One electron on the bare nuclei of C₃H₇OP (SMILES PC1COC1)

The 12 nuclei of C₃H₇OP are fixed by this idealized Z-matrix, in bohr and degrees:
P1
C2 P1 3.55
C3 C2 2.9 P1 119.5
O4 C3 2.75 C2 91.5 P1 133
C5 O4 2.75 C3 90.5 C2 −12
H6 P1 2.7 C2 98 C3 −61
H7 P1 2.65 C2 98 C3 −158
H8 C2 2.05 P1 107 H6 169
H9 C3 2.05 C2 117 P1 19
H10 C3 2.05 C2 115 P1 −112
H11 C5 2.05 C2 115 P1 112
H12 C5 2.05 C2 117 P1 −19
One nonrelativistic electron in ℝ³ has H = −½Δ − Σ Zᵢ/rᵢ in atomic units. We enclose the deepest levels of this ion, C₃H₇OP⁴⁷⁺.

Bounds are rounded outwards (lower ones down, upper ones up). Percentages come from the printed numbers.

Near a nucleus Z, the other 11 attract by Φ + U₁ + U₂ + …, where the multipole Uₗ has the angular mean square (Mₗrˡ)²/(2l+1), so M₁ is the field. Its 1s level should be near e = −Z²/2 − Φ. Distances are shown rounded, but all sums use them unrounded.
P1: Φ = 6/3.55 + 6/5.58 + 8/7.14 + 6/5.61 + 1/2.7 + 1/2.65 + 1/4.59 + 1/5.77 + 1/6.91 + 1/6.94 + 1/5.82 ≈ 6.555, so e ≈ −119.055. The fields, 0.48 from C2, 0.19 from C3, 0.19 from C5, 0.16 from O4 and 7 more, combine to M₁ = 1.09; M₂ = 0.168 and M₃ = 0.060.
O4: Φ = 15/7.14 + 6/4.05 + 2×6/2.75 + 1/7.04 + 1/8.19 + 1/5.21 + 2×1/3.96 + 1/3.99 + 1/4.01 ≈ 9.408, so e ≈ −41.408. The fields, 0.79 from C3, 0.79 from C5, 0.37 from C2, 0.29 from P1 and 7 more, combine to M₁ = 1.95; M₂ = 0.378 and M₃ = 0.150.

Cutting space into disjoint balls and their exterior, with Neumann conditions, lowers every level. For a nucleus alone in a ball of radius d, the slopes of hydrogen's regular s and p solutions at Zd give floors, in units of Z²: P (d = 1) has its first two levels above −0.501×225 and −0.126×225; O (d = 0.7) has its first two levels above −0.503×64 and −0.181×64; C (d = 0.7) has no level under −0.522×36; H (d = 0.6) has no level under −2.557. In P1's ball the others attract by at most Σ Z/(distance − 1) ≈ 6/2.55 + 6/4.58 + 8/6.14 + 6/4.61 + 1/1.7 + 1/1.65 + 1/3.59 + 1/4.77 + 1/5.91 + 1/5.94 + 1/4.82, which rounds up to 8.5. The exterior's potential is harmonic, so it is lowest on some ball's surface. For each ball, here are that attraction, the floors under its first two levels, and the floor under the potential on its surface.
ball | others | first | second | surface
P1 | 8.5 | −121.3 | −36.9 | −23.5
C2 | 15.5 | −34.3 | – | −24.1
C3, C5 | 14.2 | −33.0 | – | −22.8
O4 | 11.8 | −44.0 | −23.4 | −23.3
H8 (the worst H) | 14.3 | −16.9 | – | −16.0
So at most 2 levels lie under ρ = −36.9, set by P1's second level, and the ground energy is at least −121.3, against −1152 for the united atom. The balls tried give no ρ a full hartree above the 1s levels of C, so those aren't enclosed.

With that count, Temple's lower bound lies about σ²/(−36.9 − e) under the energy of a trial function with variance σ². A plain 1s has σ² ≈ M₁²/Z² + 9M₂²/2Z⁴ + 45M₃²/Z⁶. The factor 1 + Σ Uₗ(1/(lZ²) + r/((l+1)Z)), over l ≤ L, cancels those multipoles and gains about 9M₁²/4Z⁴ + 15M₂²/2Z⁶ + 525M₃²/8Z⁸.
P1: σ² ≈ 1.09²/225 + 0.168²/11250 + 0.060²/253125 ≈ 0.0053, and with every remainder bounded it is at most 0.0054, costing 0.0054/82.2 = 6.6×10⁻⁵. Polarizing gains 5.3×10⁻⁵ + 1.9×10⁻⁸ + 9.2×10⁻¹¹, and leaves σ² ≤ 2.9×10⁻⁶, 3.6×10⁻⁸, 2.1×10⁻⁸ for L = 1, 2, 3.
O4: σ² ≈ 1.95²/64 + 0.378²/910 + 0.150²/5825 ≈ 0.060, and with every remainder bounded it is at most 0.060, costing 0.060/4.51 = 0.013. Polarizing gains 0.0021 + 4.1×10⁻⁶ + 8.8×10⁻⁸, and leaves σ² ≤ 0.00026, 3.7×10⁻⁵, 3.3×10⁻⁵ for L = 1, 2, 3.

Lehmann's method treats the 2 functions together: if (H−λ)(H−ρ) is negative on the span of m of them, m levels lie between λ and ρ. Terms between sites are bounded by Cauchy–Schwarz. This and Ritz's upper bounds take 0.2 s of interval arithmetic. The table has each level's enclosure without polarization, its widths before rounding as L grows, and the best enclosure.
level | near | L=0 | widths at L=1, 2, 3 | best | width/Φ
1 | P1 | [−119.054782, −119.054716] | 3×10⁻⁸, 4×10⁻¹⁰, 2×10⁻¹⁰ | [−119.054769973, −119.054769972] | 2×10⁻⁸%
2 | O4 | [−41.422, −41.407] | 6×10⁻⁵, 7×10⁻⁶, 6×10⁻⁶ | [−41.409875, −41.409868] | 7×10⁻⁵%

To more digits O4's e is in [−41.4077768, −41.4077767], so level 2 lies between 0.00209 and 0.00210 below it. The balls' −121.3 was 1.9% too low.